3-state Potts model on the kagome lattice, with J₁, J₃, J₃′ and J₄

The infinite kagome lattice consists of the integer points (x, y) with x and y not both even, with metric R² = x² + xy + y². Each site has one of 3 colours s, and H = Σ J δ(sᵢ, sⱼ), counting each pair once, with couplings labelled by symmetry class.

class | R² | example | pairs per site
1 | 1 | (1,0) to (0,1) | 2
3 | 4 | (0,1) to (2,1), a site at its midpoint | 2
3′ | 4 | (−1,0) to (1,0), no site at its midpoint | 1
4 | 7 | (3,0) to (0,1) | 4

Bound the ground-state energy per site, E₀, for (J₁, J₃, J₃′, J₄) = (−8, −2, 1, 2), (20, 1, 1, −1), (5, −1, 1, −1), (−5, 1, 1, −1), (3, 1, −1, 1) and (3, 1, −1, −1).

With spatial averages P = ⟨δ(sᵢ, sⱼ)⟩, the energy per site is E = 2J₁P₁ + 2J₃P₃ + J₃′P₃′ + 4J₄P₄. An inequality that holds in every state of a small cluster can be averaged over all the cluster's symmetry images. That makes it a linear constraint on these moments in any configuration, periodic or not. Below, a, b, c, … are the values on a cluster's sites, in order, and brackets give the classes of their pairs. Each step adds a constraint that the last optimum violates, and minimizes E again. The steps were picked from a wider search, with the final certificate known.

For (−8, −2, 1, 2), E = −16P₁ − 4P₃ + P₃′ + 8P₄. Term by term, E ≥ −20 at the moments (P₁, P₃, P₃′, P₄) = (1, 1, 0, 0).
On the triangle a (1,0), b (−2,1), c (0,1) [ac in class 1; bc in 3; ab in 4], weights 1, 1, −1 give ⟨Σ N²⟩ = 3 − 2P₁ − 2P₃ + 2P₄ ≥ 1, or L₁ = 1 − P₁ − P₃ + P₄ ≥ 0. Here N is the total weight of the sites of one colour, and 3 integers with a given sum have the least Σ N² when as equal as possible. It was −1 at the last optimum; now linear programming gives E ≥ −16 at (1, 0, 0, 0).
On the straight row a (0,1), b (1,1), c (2,1) [ab, bc in 1; ac in 3], weights 1, −1, 1 give ⟨Σ N²⟩ = 3 − 4P₁ + 2P₃ ≥ 1, or L₂ = 1 − 2P₁ + P₃ ≥ 0. It was −1; now E ≥ −12 at (1, 1, 0, 1).
On a (−1,0), b (−1,1), c (0,1), d (1,0) [ab, bc, cd in 1; da in 3′], one of a = b, b = c, c = d, d ≠ a must fail. Their failure rates obey 3(1 − P₁) + (P₃′) ≥ 1, or L₃ = 2 − 3P₁ + P₃′ ≥ 0. It was −1, but (2/3, 1/3, 0, 0) still reaches −12.
On (1,0), (−1,1), (0,1) [ac, bc in 1; ab in a further class 2, with R² = 3], weights 1, 1, −1 give ⟨Σ N²⟩ = 3 − 4P₁ + 2P₂ ≥ 1, or 1 − 2P₁ + P₂ ≥ 0. On a (3,0), b (0,1), c (1,1), d (1,3) [bc in 1; ac in 2; cd in 3; ab, ad, bd in 4], weights 1, 1, −1, 1 give ⟨Σ N²⟩ = 4 − 2P₁ − 2P₃ + 6P₄ − 2P₂ ≥ 1+1, or 1 − P₁ − P₃ + 3P₄ − P₂ ≥ 0. Adding these two cancels P₂ and leaves L₄ = 2 − 3P₁ − P₃ + 3P₄ ≥ 0. It was −1/3; now E ≥ −47/4 at (3/4, 1/2, 1/4, 1/4).
The certificate is E + 47/4 = (23/4)L₁ + (5/2)L₂ + L₃ + (3/4)L₄, in which no term is negative. From above, a search of periodic cells suggests colour 1 at (1,−2), (0,−1), (1,−1), (2,−1), (−1,0), (1,0), (−2,1), (−1,1), (0,1), (1,1), (−1,2), (3,3); colour 2 at (3,−1), (3,0), (5,0), (2,1), (3,1), (4,1), (5,1), (3,2), (−2,3), (1,6), (0,7), (1,7); otherwise colour 3, with periods (4,4), (−4,8) (36-site 2√3×2√3 cell). Per cell 54 of 72, 36 of 72, 9 of 36 and 36 of 144 pairs are alike, which matches the optimum, so E₀ = −47/4.
Relative to the ordering energy (a uniformly random configuration’s energy minus this one’s), −11/3 + 47/4 = 97/12, the gap went 102%, 53%, 3.1%, 3.1%, 0, and dropping one constraint reopens it to 24% (L₁), 15% (L₂), 3.1% (L₃) or 3.1% (L₄). The simpler choice of colour 1 everywhere has moments (1, 1, 1, 1), so the certificate's nonzero term is L₄ = 1, and it lies (3/4)·1 = 3/4 above the lower bound.

For (20, 1, 1, −1), E = 40P₁ + 2P₃ + P₃′ − 4P₄. With L₁ to L₄, E ≥ −4 at (0, 0, 0, 1).
On (−1,−1), (1,0), (0,1) [bc in 1; ab, ac in 4], weights −1, 1, 1 give ⟨Σ N²⟩ = 3 + 2P₁ − 4P₄ ≥ 1, or L₅ = 1 + P₁ − 2P₄ ≥ 0. It was −1; now E ≥ −2 at (0, 0, 0, 1/2).
On a (1,−1), b (1,0), c (3,0), d (0,1), e (1,1) [ab, bd, be, de in 1; ad, ce in 2; ae in 3; bc in 3′; ac, cd in 4], weights 1, 1, −1, 2, 2 give ⟨Σ N²⟩ = 11 + 18P₁ + 4P₃ − 2P₃′ − 6P₄ ≥ 4+4+1, or L₆ = 1 + 9P₁ + 2P₃ − P₃′ − 3P₄ ≥ 0. It was −1/2; now E ≥ −3/2 at (0, 1/4, 0, 1/2).
On a (1,−1), b (2,−1), c (−1,0), d (1,0), e (0,1), f (1,1) [ab, ad, bd, de, df, ef in 1; ac, ae, bf, ce in 2; af, be in 3; cd in 3′; bc, cf in 4], weights 1, 1, −1, 2, 1, 1 give ⟨Σ N²⟩ = 9 + 20P₁ + 4P₃ − 4P₃′ − 4P₄ ≥ 4+4+1, or L₇ = 5P₁ + P₃ − P₃′ − P₄ ≥ 0. It was −1/4; now E ≥ −1 at (0, 1/2, 0, 1/2).
On a (2,−1), b (1,0), c (−1,1), d (0,1), e (1,1), f (1,2), with [ab] for δ(a, b), add these lines, whose means follow the arrows:
  2([ab] + [bd] + [be] + [cd] + [de] + [ef]) → 12P₁
  −([ac] + [af] + [cf]) → −3P₄
Over 3⁶ states the least sum is −1, so L₈ = 1 + 12P₁ − 3P₄ ≥ 0. It was −1/2; now E ≥ −2/3 at (0, 1/3, 0, 1/3).
The certificate is E + 2/3 = 2L₇ + (2/3)L₈ + 22P₁ + 3P₃′. Take colour 1 where x − y ≡ 1, 5 mod 8; colour 2 for 0, 3, 6; otherwise colour 3 (12-site cell). Per cell 0 of 24, 8 of 24, 0 of 12 and 16 of 48 pairs are alike, which matches the optimum, so E₀ = −2/3.
Relative to the ordering energy, 13 + 2/3 = 41/3, the gap went 24%, 9.8%, 6.1%, 2.4%, 0, and dropping one constraint reopens it to 4.9% (L₇) or 2.4% (L₈). For general couplings the multipliers are 2J₃ on L₇, (−2J₃ − 4J₄)/3 on L₈, 2J₁ − 2J₃ + 16J₄ on P₁ and 2J₃ + J₃′ on P₃′. Varying J₄ alone, the proof holds for −19/8 ≤ J₄ ≤ −1/2. Above −1/2 the structure is beaten by colour 1 where x − y ≡ 0 mod 3; colour 2 for 1; otherwise colour 3 (9-site √3×√3 cell), with moments (0, 0, 0, 0).

For (5, −1, 1, −1), E = 10P₁ − 2P₃ + P₃′ − 4P₄. With L₁ to L₈, E ≥ −76/21 at (1/21, 1, 0, 11/21).
On (1,0), (3,0), (1,2) [ac, bc in 3; ab in 3′], weights 1, 1, −1 give ⟨Σ N²⟩ = 3 − 4P₃ + 2P₃′ ≥ 1, or L₉ = 1 − 2P₃ + P₃′ ≥ 0. It was −1; now E ≥ −55/21 at (1/21, 5/7, 3/7, 11/21).
On a (−1,−1), b (−1,0), c (1,0), d (−1,1), e (0,1), f (1,1), add:
  3([ce] + [de]) + 2([ab] + [bd]) + [cf] + [ef] → 12P₁
  −[df] − 2[ad] → −3P₃
  [bc] → P₃′
  −[bf] − 2[ac] − 4[ae] → −7P₄
  [cd] − [be] → 0, in class 2
Over 3⁶ states the least sum is −4, so L₁₀ = 4 + 12P₁ − 3P₃ + P₃′ − 7P₄ ≥ 0. It was −17/21; now E ≥ −115/48 at (1/96, 1/2, 0, 3/8).
On a (2,−1), b (1,0), c (3,0), d (0,1), e (2,1), f (1,2), add:
  2([ab] + [bd] + [ce] + [ef]) → 8P₁
  −2([ad] + [cf]) − 3([bf] + [de]) → −10P₃
  4([ae] + [bc]) → 8P₃′
  2[ac] − 2[df] → 0, in class 2
Over 3⁶ states the least sum is −4, so L₁₁ = 2 + 4P₁ − 5P₃ + 4P₃′ ≥ 0. It was −11/24; now E ≥ −7/3 at (0, 2/3, 1/3, 1/3).
The certificate is E + 7/3 = (1/3)L₈ + (3/7)L₁₀ + (1/7)L₁₁ + (2/7)P₁. Take colour 1 where 2x + y ≡ 0, 2 mod 4; colour 2 for 1; otherwise colour 3 (6-site cell). Per cell 0 of 12, 8 of 12, 2 of 6 and 8 of 24 pairs are alike, which matches the optimum, so E₀ = −7/3.
Relative to the ordering energy, 5/3 + 7/3 = 4, the gap went 32%, 7.1%, 1.6%, 0, and dropping one constraint reopens it to 1.7% (L₈), 7.1% (L₁₀) or 1.6% (L₁₁). As P₃ = 2/3 + (4/3)L₈ − (4/7)L₁₀ + (1/7)L₁₁ − (68/7)P₁, any configuration within ε of E₀ has 2/3 − 34ε ≤ P₃ ≤ 2/3 + 4ε.

For (−5, 1, 1, −1), E = −10P₁ + 2P₃ + P₃′ − 4P₄. With L₁ to L₁₁, E ≥ −11 at (1, 1, 1, 1).
The certificate is E + 11 = 4L₂ + L₉ + 2(1 − P₁) + 4(1 − P₄). Take colour 1 everywhere. Per cell 6 of 6, 6 of 6, 3 of 3 and 12 of 12 pairs are alike, which matches the optimum, so E₀ = −11.
Relative to the ordering energy, −11/3 + 11 = 22/3, dropping one constraint reopens the gap to 27% (L₂). Dropping just L₉ costs nothing. For general couplings the multipliers are 2J₃ + 2J₃′ on L₂, J₃′ on L₉, −2J₁ − 4J₃ − 4J₃′ on (1 − P₁) and −4J₄ on (1 − P₄). Varying J₄ alone, the proof holds for J₄ ≤ 0.

For (3, 1, −1, 1), E = 6P₁ + 2P₃ − P₃′ + 4P₄. With L₁ to L₁₁, E ≥ 0 at (0, 0, 0, 0).
The certificate is E = L₇ + P₁ + P₃ + 5P₄. Take colour 1 where x − y ≡ 0 mod 3; colour 2 for 1; otherwise colour 3 (9-site √3×√3 cell). Per cell 0 of 18, 0 of 18, 0 of 9 and 0 of 36 pairs are alike, which matches the optimum, so E₀ = 0.
Relative to the ordering energy, 11/3, dropping one constraint reopens the gap to 27% (L₇). The simpler choice of colour 1 at (1,1); colour 2 at (0,1); otherwise colour 3, with periods (2,0), (0,2) (3-site cell) has moments (0, 1, 1, 0), so the certificate's nonzero term is P₃ = 1, and it lies 1 above the lower bound.

For (3, 1, −1, −1), E = 6P₁ + 2P₃ − P₃′ − 4P₄. With L₁ to L₁₁, E ≥ −5/3 at (1/3, 0, 1, 2/3).
On (1,0), (3,0), (0,1) [ac in 1; ab in 3′; bc in 4], weights 1, −1, 1 give ⟨Σ N²⟩ = 3 + 2P₁ − 2P₃′ − 2P₄ ≥ 1, or L₁₂ = 1 + P₁ − P₃′ − P₄ ≥ 0. It was −1/3; now E ≥ −13/8 at (1/4, 0, 5/8, 5/8).
On the sites of L₇, weights 1, 1, −1, 1, 1, 1 give ⟨Σ N²⟩ = 6 + 12P₁ + 4P₃ − 2P₃′ − 4P₄ ≥ 4+1+1, or L₁₃ = 6P₁ + 2P₃ − P₃′ − 2P₄ ≥ 0. It was −3/8; now E ≥ −4/3 at (1/3, 0, 2/3, 2/3).
On a cluster of 12 sites, optimized weights (not listed), checked on all 3¹² states, give L₁₄ = 68 + 72P₁ + 28P₃ − 33P₃′ − 121P₄ ≥ 0. It was −32/3; now E ≥ −388/307 at (81/307, 0, 98/307, 194/307).
On a (1,−2), b (−1,−1), c (0,−1), d (1,−1), e (2,−1), f (−1,0), g (1,0), k (−2,1), l (−1,1), m (0,1), o (1,1), p (−1,2), add:
  2([ac] + [ad] + [bc] + [bf] + [cd] + [cf] + [de] + [dg] + [eg] + [fk] + [fl] + [gm] + [go] + [kl] + [lm] + [lp] + [mo] + [mp]) → 36P₁
  2([af] + [ag] + [bd] + [bl] + [ce] + [ck] + [do] + [em] + [fp] + [gp] + [km] + [lo]) → 24P₃
  −2([al] + [am] + [bg] + [bm] + [co] + [cp] + [dk] + [dp] + [ef] + [el] + [fo] + [gk]) → −24P₄
  [ab] + [ae] + [bk] + [eo] + [kp] + [op] − ([cg] + [cl] + [df] + [dm] + [fm] + [gl]) → 0, in class 2
Over 3¹² states the least sum is −4, so L₁₅ = 1 + 9P₁ + 6P₃ − 6P₄ ≥ 0. It was −128/307; now E ≥ −860/693 at (167/693, 64/693, 30/77, 430/693).
The certificate is E + 860/693 = (46/77)L₅ + (5/7)L₁₃ + (2/231)L₁₄ + (38/693)L₁₅. Take colour 1 at (0,1), (1,2), (3,3); colour 2 at (2,1), (3,2), (1,3); otherwise colour 3, with periods (4,0), (0,4) (12-site 2×2 cell). Per cell 4 of 24, 4 of 24, 2 of 12 and 28 of 48 pairs are alike, and the moments are (1/6, 1/6, 1/6, 7/12), so −860/693 ≤ E₀ ≤ −7/6. The gap, (2/231)·(103/12) = 103/1386, comes from L₁₄ = 103/12. The search did not close it.
Relative to the ordering energy, 1 + 7/6 = 13/6, the gap went 23%, 21%, 7.7%, 4.5%, 3.4%, and dropping one constraint widens it to 10% (L₅), 12% (L₁₃), 7.7% (L₁₄) or 4.5% (L₁₅). The simpler choice of colour 1 where 2x + y ≡ 0, 2 mod 4; colour 2 for 1; otherwise colour 3 (6-site cell) has moments (0, 2/3, 1/3, 1/3), so the certificate's nonzero terms are L₅ = 1/3, L₁₃ = 1/3, L₁₄ = 106/3 and L₁₅ = 3, and it lies (46/77)·(1/3) + (5/7)·(1/3) + (2/231)·(106/3) + (38/693)·3 = 629/693 above the lower bound.

The searches whose results were kept took 1 s.